A Landau-level droplet of six spin-polarized fermions at L = 37 with V₁ and V₃ repulsion: bounds from smaller clusters

Six spin-polarized fermions in the plane are restricted to one Landau level, with orbitals of angular momentum 0, 1, 2, … and total angular momentum L = 37, which leaves 391 states. A pair of relative angular momentum m (odd) has the energy V_m = 1 at m = 1, 0.5 at m = 3 and 0 beyond. Bound the least interaction energy E.

Bounds are rounded outwards (lower ones down, upper ones up), the certificate's constant down, and the first term of each S(x) up. Gaps come from the printed numbers.

The energy is Σ V_m n_m, where n_m ≥ 0 is the mean number of pairs with that m, so conditions on the n_m bound it from below. The m of the 15 pairs sum to 6/2 times the part of L that isn't in the centre of mass, so Σ m n_m ≤ 6·37/2 = 111, a mean m ≤ 37/5. That allows n₅ = 15, so it gives only E ≥ 0.

The guiding-centre structure factor at wave number √x is a mean square. Averaged over directions, that says S(x) = 3 exp(x/2) + Σ n_m L_m(x) ≥ 0, with Laguerre's L_m. With the first term rounded up, that optimum has S(0.7) ≈ 4.26 + 15·(−0.573) ≈ −4.3. Imposing it at 19 points up to x = 5 gives 1.04, at n₁ ≈ 1.04, n₅ ≈ 10.44, n₁₅ ≈ 1.05 and n₁₇ ≈ 2.47 (rounded afterwards). The rounded certificate is V_m ≥ 0.8098 − 0.065 m + 0.808 L_m(0.6) + 0.017 L_m(5) for m = 1, 3, …, 37, so E ≥ 15·0.8098 − 0.065·111 − 0.808·4.05 − 0.017·36.55 ≥ 1.03. The unrounded certificate, which isn't printed, proves the stronger 1.04.

Clusters give another bound. Let e_k(M) be the least energy of k particles with angular momentum M. Any k of the six have the same energy per pair as the whole, and a mean internal M ≤ 37(k − 1)/5, so the lower convex hull of e_k over all M ≤ 37 bounds that energy. Only M near the mean are listed, but the hull also takes in the others, bounded by diagonalization or by the hull for k − 1.
k = 3, mean M ≤ 74/5: for M = 10 to 19, e₃ ≥ 0.5828, 0.5828, 0.1504, 0.1504, 0.1504, 0, 0, 0, 0, 0. The hull rests on M = 12 and 15, so E ≥ (15/3)·[(1/15)·0.1504 + (14/15)·0] ≥ 0.05.
k = 4, mean M ≤ 111/5: for M = 18 to 27, e₄ ≥ 0.9021, 0.9021, 0.8592, 0.8592, 0.3893, 0.3893, 0.3893, 0.3893, 0.1125, 0.1125. The hull rests on M = 22 and 26, so E ≥ (15/6)·[(19/20)·0.3893 + (1/20)·0.1125] ≥ 0.93.
k = 5, mean M ≤ 148/5: for M = 25 to 34, e₅ ≥ 2.0899, 1.9569, 1.8348, 1.5963, 1.5963, 1.3372, 1.3372, 1.1421, 1.1247, 0.9767. The hull rests on M = 28 and 30, so E ≥ (15/10)·[(1/5)·1.5963 + (4/5)·1.3372] ≥ 2.08.

From above, the best single configuration, in the orbitals 2, 5, 6, 7, 8, 9, has n₁, n₃, …, n₁₅ ≈ 2.93, 1.71, 1.91, 2.12, 1.91, 1.52, 1.57, 0.96 and, from all its unrounded n_m, E ≤ 3.79. Diagonalization gives 1.64, 2.10, 3.83, 2.16, 1.54, 1.17, 0.76, 0.55 and E ≤ 2.70.
bound | largest matrix | E ≥ | gap/2.70 | time
pairs | 1 | 0.00 | 100% | –
pairs and S(x) | 1 | 1.04 | 61% | 20 ms
k = 3 | 30 | 0.05 | 98% | 10 ms
k = 4 | 136 | 0.93 | 66% | 40 ms
k = 5 | 480 | 2.08 | 23% | 0.2 s

For L = 34 to 39, the best of these methods, rerun at each L, put E in [2.57, 3.41], [2.39, 2.92], [2.23, 2.92], [2.08, 2.70], [1.93, 2.70], [1.79, 2.54].